The mixture A₄B₃C₃ in a two-dimensional trap, with Coulomb forces

Four bosons A of mass 3, three bosons B of mass 4 and three bosons C of mass 6 move in ℝ², each with p²/2m + ½mx² (ħ = ω = 1). A pair at distance r has V = 0.4/r for AA, V = 0.2/r for AB, V = 0.4/r for AC, V = 0.1/r for BB, V = 0.2/r for BC and V = 0.4/r for CC. E is the ground-state energy.

Bounds, including those on the pairs' levels, are rounded outwards (lower ones down, upper ones up). The gap and its percentage come from the printed numbers.

The total mass is 12 + 12 + 18 = 42. Post's identity makes H − 1 a sum of pair terms ½wp² + ½kr² + V, with k = mm′/42 and w = (m + m′)²/(42mm′). Bazley's projection certifies their levels.
pair | number | k | w | √(wk) | first order | level ≥
AA | 6 | 3/14 | 2/21 | 0.1429 | 0.1429 + 0.8683 | 0.6087
AB | 12 | 2/7 | 7/72 | 0.1667 | 0.1667 + 0.4641 | 0.4767
AC | 12 | 3/7 | 3/28 | 0.2143 | 0.2143 + 1.0027 | 0.7952
BB | 3 | 8/21 | 2/21 | 0.1905 | 0.1905 + 0.2507 | 0.3883
BC | 9 | 4/7 | 25/252 | 0.2381 | 0.2381 + 0.5492 | 0.6226
CC | 3 | 6/7 | 2/21 | 0.2857 | 0.2857 + 1.2280 | 1.0147
So E ≥ 1 + 6 × 0.6087 + 12 × 0.4767 + 12 × 0.7952 + 3 × 0.3883 + 9 × 0.6226 + 3 × 1.0147 = 29.7274.

The internal kinetic energy of A₄, B₃ and C₃ can be reshared, since any normalized mix of pᵢ − P/N, pⱼ − P′/N′ and two species' relative momentum is conjugate to r, with P and P′ their total momenta. A share s from N bosons of total mass M gives like pairs w = 4s/M, and n unlike pairs √w = Σ√(s(N − 1)²/Mn) + √((M + M′)²/42MM′n). A gives 0.3 (was 2/7) to AA, 0.27 (was 2/7) to AB and 0.43 (was 3/7) to AC; B gives 0.29 (was 2/7) to AB, 0.28 (was 2/7) to BB and 0.43 (was 3/7) to BC; C gives 0.29 (was 2/7) to AC, 0.27 (was 2/7) to BC and 0.44 (was 3/7) to CC (0.92 s to optimize).
pair | w, rounded down | √(wk) | first order | level ≥
AA | 0.3 × 1/3 ≥ 0.10000 | 0.1464 | 0.1464 + 0.8578 | 0.6117
AB | [√(0.27 × 1/16) + √(0.29 × 1/36) + √(1/126)]² ≥ 0.095322 | 0.1650 | 0.1650 + 0.4664 | 0.4754
AC | [√(0.43 × 1/16) + √(0.29 × 1/54) + √(25/3024)]² ≥ 0.10767 | 0.2148 | 0.2148 + 1.0014 | 0.7956
BB | 0.28 × 1/3 ≥ 0.093333 | 0.1886 | 0.1886 + 0.2519 | 0.3869
BC | [√(0.43 × 1/27) + √(0.27 × 2/81) + √(25/2268)]² ≥ 0.097867 | 0.2365 | 0.2365 + 0.5510 | 0.6213
CC | 0.44 × 2/9 ≥ 0.097777 | 0.2895 | 0.2895 + 1.2199 | 1.0178
Now E ≥ 1 + 6 × 0.6117 + 12 × 0.4754 + 12 × 0.7956 + 3 × 0.3869 + 9 × 0.6213 + 3 × 1.0178 = 29.7280.

From above take exp(−½Σar²), with a = 0.021 for AA, 0.15 for AB, 0.13 for AC, 0.26 for BB, 0.29 for BC and 0.25 for CC. A pair has ⟨r²⟩ = R and ⟨1/r⟩ = √(π/R), where R is its resistance in a network of conductances a. Modes within A have stiffness 4 × 0.021 + 3 × 0.15 + 3 × 0.13 = 0.924, within B have stiffness 4 × 0.15 + 3 × 0.26 + 3 × 0.29 = 2.25 and within C have stiffness 4 × 0.13 + 3 × 0.29 + 3 × 0.25 = 2.14. Energies are rounded up.
pair | R | (1/2)a(1/m + 1/m′) | (1/2)kR | ⟨V⟩ | all such pairs
AA | 2/0.924 ≈ 2.165 | 0.0070 | 0.2320 | 0.4819 | 4.3254
AB | (3/4)/0.924 + (2/3)/2.25 + 1/2.776 ≈ 1.468 | 0.0438 | 0.2098 | 0.2926 | 6.5544
AC | (3/4)/0.924 + (2/3)/2.14 + 1/2.6253 ≈ 1.5041 | 0.0325 | 0.3224 | 0.5781 | 11.1960
BB | 2/2.25 ≈ 0.8889 | 0.0650 | 0.1694 | 0.1880 | 1.2672
BC | (2/3)/2.25 + (2/3)/2.14 + 1/3.446 ≈ 0.8980 | 0.0605 | 0.2566 | 0.3741 | 6.2208
CC | 2/2.14 ≈ 0.9346 | 0.0417 | 0.4006 | 0.7334 | 3.5271
With the centre of mass, E ≤ 34.0909.

So 29.7280 ≤ E ≤ 34.0909. The gap 4.3629 is 22% of the trial state's Σ|⟨V⟩| = 19.5, and resharing gained little. Gaussians of the unrounded widths overshoot the reshared levels by totals of 0.7518 for AA, 0.7136 for AB, 1.6883 for AC, 0.0690 for BB, 0.5750 for BC and 0.5055 for CC, leaving 0.0597 for the trial state's extra kinetic energy and rounding.

Scaling every V gives:
V for AB | A's share to AB | Post | reshared | upper
0.04/r | 0.31 | 15.501 | 15.502 | 15.919
0.8/r | 0.28 | 62.133 | 62.134 | 80.159